Density-matrix bounds for quartet MgP as its bond stretches, (7e, 8o)

The bond length is set to r = 2.2, 2.56, 3.1, 3.7, 4.4, 5.1 and 6.4 Å. At each point H is the Coulomb Hamiltonian of 7 electrons in the 8 natural orbitals of a ⁴A₂ CASSCF/def2-TZVP solution, with 10 inner orbitals (6 a₁, 2 b₁, 2 b₂) kept full. This finite model is defined by its integrals in double precision, and its lower bounds say nothing about the continuum.

Orbitals at 2.56 Å (C2v labels; main atomic weights; outer means beyond the valence shells):
1 (a₁): σ; P 3s 69%, Mg 3s 13%
2 (a₁): σ; P 3p 59%, P 3s 23%
3 (b₁), 4 (b₂): P 3pπ
5 (a₁): σ*; Mg 3s 62%, Mg 3p 20%
6 (a₁): outer P dσ
7 (b₁), 8 (b₂): outer P dπ

E(r) is H's lowest quartet eigenvalue, in millihartree (mEh) from −540.320 hartree. The correlation energy will mean its depth below Φ, the high-spin determinant of these orbitals with most weight in that state. How do the lower bounds hold up along this path, and what do they prove about its shape?

Energy bounds are rounded outwards (lower ones down, upper ones up). The gaps and percentages that follow come from the printed numbers, and are rounded up where marked ≤.

⟨H⟩ is linear in the one- and two-electron density matrices (the moments), so its minimum under conditions that every state obeys is a lower bound, here certified in interval arithmetic. The minimizing moments are called the optimum. With annihilators a, occupations n = a†a and their total N, ⟨B†B⟩ ≥ 0 for any linear combination B of monomials aa (D), a†a† (Q) or a†a (G). For aaa (T1) or a†aa (T2), the three-electron terms cancel in ⟨B†B + BB†⟩ ≥ 0. With S_z = S = 3/2, the sum rules are ⟨X(N↑ − 5)⟩ = ⟨X(N↓ − 2)⟩ = ⟨XS₊⟩ = 0 for X = 1 or a†a.

Full CI gives the trial state Ψ (⁴A₂), which is numerically exact, so the gaps below are the lower bounds' own slack.
r | natural occupations | weight of Φ | correlation energy | E ≤
2.2 Å | 1.98 1.95 1.00 1.00 1.00 0.02 0.02 0.02 | 0.96 | 47.6 | −32.002
2.56 Å | 1.98 1.95 1.00 1.00 1.00 0.03 0.02 0.02 | 0.95 | 47.5 | −47.308
3.1 Å | 1.97 1.92 1.00 1.00 1.00 0.07 0.02 0.02 | 0.91 | 52.0 | −35.346
3.7 Å | 1.97 1.93 1.00 1.00 1.00 0.07 0.02 0.02 | 0.93 | 42.2 | −33.614
4.4 Å | 1.97 1.92 1.00 1.00 1.00 0.07 0.02 0.02 | 0.93 | 40.7 | −35.144
5.1 Å | 1.97 1.92 1.00 1.00 1.00 0.08 0.02 0.02 | 0.93 | 40.6 | −35.660
6.4 Å | 1.97 1.92 1.00 1.00 1.00 0.08 0.02 0.02 | 0.93 | 40.5 | −35.741

Lower bounds, with each gap as a share of the correlation energy:
r | DQ | DQG | DQG+T1 | DQG+T1+T2
2.2 Å | −190.4 (333%) | −37.52 (12%) | −34.31 (4.8%) | −32.085 (0.17%)
2.56 Å | −198.9 (319%) | −52.89 (12%) | −49.64 (4.9%) | −47.402 (0.20%)
3.1 Å | −165.6 (250%) | −43.91 (16%) | −38.56 (6.2%) | −35.471 (0.24%)
3.7 Å | −195.0 (382%) | −39.74 (15%) | −35.570 (4.6%) | −33.668 (0.13%)
4.4 Å | −217.0 (447%) | −39.00 (9.5%) | −36.057 (2.2%) | −35.157 (0.032%)
5.1 Å | −234.4 (490%) | −38.76 (7.6%) | −36.251 (1.5%) | −35.664 (0.0099%)
6.4 Å | −259 (551%) | −38.57 (7.0%) | −36.190 (1.1%) | −35.743 (≤ 0.0050%)
mean seconds | 0.7 | 1.1 | 2.0 | 15

Next is the DQG optimum, uncertified. An eigenvalue is the least value of a condition's mean square over B with coefficients of norm 1 (– if above −10⁻⁵).
r | DQG gap | largest difference from Ψ's occupations | T1 eigenvalue | T2 eigenvalue | gap closed by T1
2.2 Å | 5.518 | 0.015 | −0.0069 | −0.0086 | 58%
2.56 Å | 5.582 | 0.011 | −0.0074 | −0.0095 | 58%
3.1 Å | 8.564 | 0.025 | −0.015 | −0.029 | 62%
3.7 Å | 6.126 | 0.035 | −0.016 | −0.028 | 68%
4.4 Å | 3.856 | 0.033 | −0.015 | −0.025 | 76%
5.1 Å | 3.10 | 0.030 | −0.013 | −0.022 | 81%
6.4 Å | 2.829 | 0.029 | −0.012 | −0.020 | 84%

At 2.56 Å, Ψ has the leading weights |22111000⟩ 0.955, |12111100⟩ 0.0059, |20111200⟩ 0.0045 (digits are occupations of that point's natural orbitals, in order). The DQG optimum violates T1, for example on orbitals 1 [σ], 6 [outer P dσ] and 7, 8 [outer P dπ]. Take B₁ = a₈↑a₇↑a₆↓ and B₂ = a₈↑a₇↑a₁↓ (braces are anticommutators).
rounded mean of | Ψ | DQG
{B₁†, B₁} = n₆↓n₇↑n₈↑ + (1−n₆↓)(1−n₇↑)(1−n₈↑) = 1 − n₆↓ − n₇↑ − n₈↑ + n₆↓n₇↑ + n₆↓n₈↑ + n₇↑n₈↑ | 0.9640 | 0.9622
{B₂†, B₂} = n₁↓n₇↑n₈↑ + (1−n₁↓)(1−n₇↑)(1−n₈↑) | 0.0080 | −0.0003
{B₁†, B₂} = [n₇↑n₈↑ − (1−n₇↑)(1−n₈↑)]a†₆↓a₁↓ = −(1 − n₇↑ − n₈↑)a†₆↓a₁↓ | 0.0405 | 0.0494
The last column's −0.0003 for B₂ is already impossible, and the cross term makes it worse. For B = B₁ − 12B₂, ⟨B†B + BB†⟩ = 0.9622 − 144×0.0003 − 24×0.0494 = −0.2666, against 1.1440 in Ψ. Alone, this 2×2 block gives E ≥ −52.86, closing 0.5% of the gap.

That optimum also violates T2, for example on orbitals 1 [σ], 3, 4 [P 3pπ], 6 [outer P dσ] and 7, 8 [outer P dπ]. Take B₁ = a†₇↑a₄↑a₁↓, B₂ = a†₃↑a₈↑a₆↓ and B₃ = a†₃↑a₈↑a₁↓, with {B₁†, B₂} = 0.
rounded mean of | Ψ | DQG
{B₁†, B₁} = n₁↓n₄↑(1−n₇↑) + (1−n₁↓)(1−n₄↑)n₇↑ = n₇↑ + n₁↓n₄↑ − n₁↓n₇↑ − n₄↑n₇↑ | 0.9696 | 0.9731
{B₂†, B₂} = (1−n₃↑)n₆↓n₈↑ + n₃↑(1−n₆↓)(1−n₈↑) | 0.9714 | 0.9676
{B₃†, B₃} = n₁↓(1−n₃↑)n₈↑ + (1−n₁↓)n₃↑(1−n₈↑) | 0.0105 | 0.0034
{B₁†, B₃} = −[n₁↓ + (1−n₁↓)]a†₃↑a†₄↑a₈↑a₇↑ = −a†₃↑a†₄↑a₈↑a₇↑ | 0.0325 | 0.0432
{B₂†, B₃} = [(1−n₃↑)n₈↑ − n₃↑(1−n₈↑)]a†₆↓a₁↓ = −(n₃↑ − n₈↑)a†₆↓a₁↓ | 0.0408 | 0.0504
For B = B₁ + B₂ − 16B₃, the last column gives ⟨B†B + BB†⟩ = 0.9731 + 0.9676 + 256×0.0034 − 32×0.0432 − 32×0.0504 = −0.1841, against 2.2834 in Ψ. Alone, this 3×3 block gains next to nothing.

At 3.1 Å, where the DQG gap is largest in mEh, Ψ has the leading weights |22111000⟩ 0.914, |21111100⟩ 0.043, |20111200⟩ 0.011. The DQG optimum violates T1, for example on orbitals 1 [P 3sσ], 3, 4 [P 3pπ] and 7, 8 [outer P dπ]. Take B₁ = a₄↑a₃↑a₁↓ and B₂ = a₈↑a₇↑a₁↓.
rounded mean of | Ψ | DQG
{B₁†, B₁} = n₁↓n₃↑n₄↑ + (1−n₁↓)(1−n₃↑)(1−n₄↑) = 1 − n₁↓ − n₃↑ − n₄↑ + n₁↓n₃↑ + n₁↓n₄↑ + n₃↑n₄↑ | 0.970 | 0.972
{B₂†, B₂} = n₁↓n₇↑n₈↑ + (1−n₁↓)(1−n₇↑)(1−n₈↑) | 0.004 | −0.001
{B₁†, B₂} = [n₁↓ + (1−n₁↓)]a†₃↑a†₄↑a₈↑a₇↑ = a†₃↑a†₄↑a₈↑a₇↑ | 0.029 | 0.058
The last column's −0.001 for B₂ is already impossible, and the cross term makes it worse. For B = B₁ − 10B₂, ⟨B†B + BB†⟩ = 0.972 − 100×0.001 − 20×0.058 = −0.288, against 0.790 in Ψ. Alone, this 2×2 block gives E ≥ −43.71, closing 2.3% of the gap.

That optimum also violates T2, for example on orbitals 1 [P 3sσ], 2 [σ], 5 [σ*] and 6 [Mg 3pσ]. Take B₁ = a†₅↓a₂↓a₁↓ and B₂ = a†₅↑a₆↑a₁↓.
rounded mean of | Ψ | DQG
{B₁†, B₁} = n₁↓n₂↓(1−n₅↓) + (1−n₁↓)(1−n₂↓)n₅↓ = n₅↓ + n₁↓n₂↓ − n₁↓n₅↓ − n₂↓n₅↓ | 0.927 | 0.930
{B₂†, B₂} = n₁↓(1−n₅↑)n₆↑ + (1−n₁↓)n₅↑(1−n₆↑) | 0.038 | 0.021
{B₁†, B₂} = [n₁↓ + (1−n₁↓)]a†₂↓a†₅↑a₆↑a₅↓ = a†₂↓a†₅↑a₆↑a₅↓ | −0.144 | −0.158
In the last column the cross term's size exceeds the Cauchy–Schwarz limit √(0.930×0.021) = 0.140. For B = B₁ + 5B₂, ⟨B†B + BB†⟩ = 0.930 + 25×0.021 − 10×0.158 = −0.125, against 0.437 in Ψ. Alone, this 2×2 block gives E ≥ −43.88, closing 0.4% of the gap.

At 6.4 Å, Ψ has the leading weights |22111000⟩ 0.933, |20111200⟩ 0.037, |12210010⟩ 0.0068. The DQG optimum violates T1, for example on orbitals 3, 4 [P 3pπ], 5 [P 3pσ] and 7, 8 [outer P dπ]. Take B₁ = a₈↑a₇↑a₅↓ and B₂ = a₅↓a₄↑a₃↑.
rounded mean of | Ψ | DQG
{B₁†, B₁} = n₅↓n₇↑n₈↑ + (1−n₅↓)(1−n₇↑)(1−n₈↑) = 1 − n₅↓ − n₇↑ − n₈↑ + n₅↓n₇↑ + n₅↓n₈↑ + n₇↑n₈↑ | 0.970 | 0.978
{B₂†, B₂} = n₃↑n₄↑n₅↓ + (1−n₃↑)(1−n₄↑)(1−n₅↓) | 0.001 | −0.002
{B₁†, B₂} = [n₅↓ + (1−n₅↓)]a†₇↑a†₈↑a₄↑a₃↑ = a†₇↑a†₈↑a₄↑a₃↑ | 0.026 | 0.066
The last column's −0.002 for B₂ is already impossible, and the cross term makes it worse. For B = B₁ − 9B₂, ⟨B†B + BB†⟩ = 0.978 − 81×0.002 − 18×0.066 = −0.372, against 0.583 in Ψ. Alone, this 2×2 block, the better of two tried, gives E ≥ −38.40, closing 6.0% of the gap.

One point's lower bound and another's upper bound enclose E(6.4 Å) − E(2.56 Å), which the trial energies put at 11.567.
conditions | at least | at most | width over that
DQG | −38.57 − (−47.308) = 8.738 | −35.741 − (−52.89) = 17.149 | 73%
DQG+T1 | −36.190 − (−47.308) = 11.118 | −35.741 − (−49.64) = 13.899 | 24%
DQG+T1+T2 | −35.743 − (−47.308) = 11.565 | −35.741 − (−47.402) = 11.661 | 0.83%
DQG proves that 2.56 Å is the lowest of these points in this orbital space, whereas DQ cannot rule out 2.2 Å, 3.1 Å, 3.7 Å, 4.4 Å, 5.1 Å or 6.4 Å.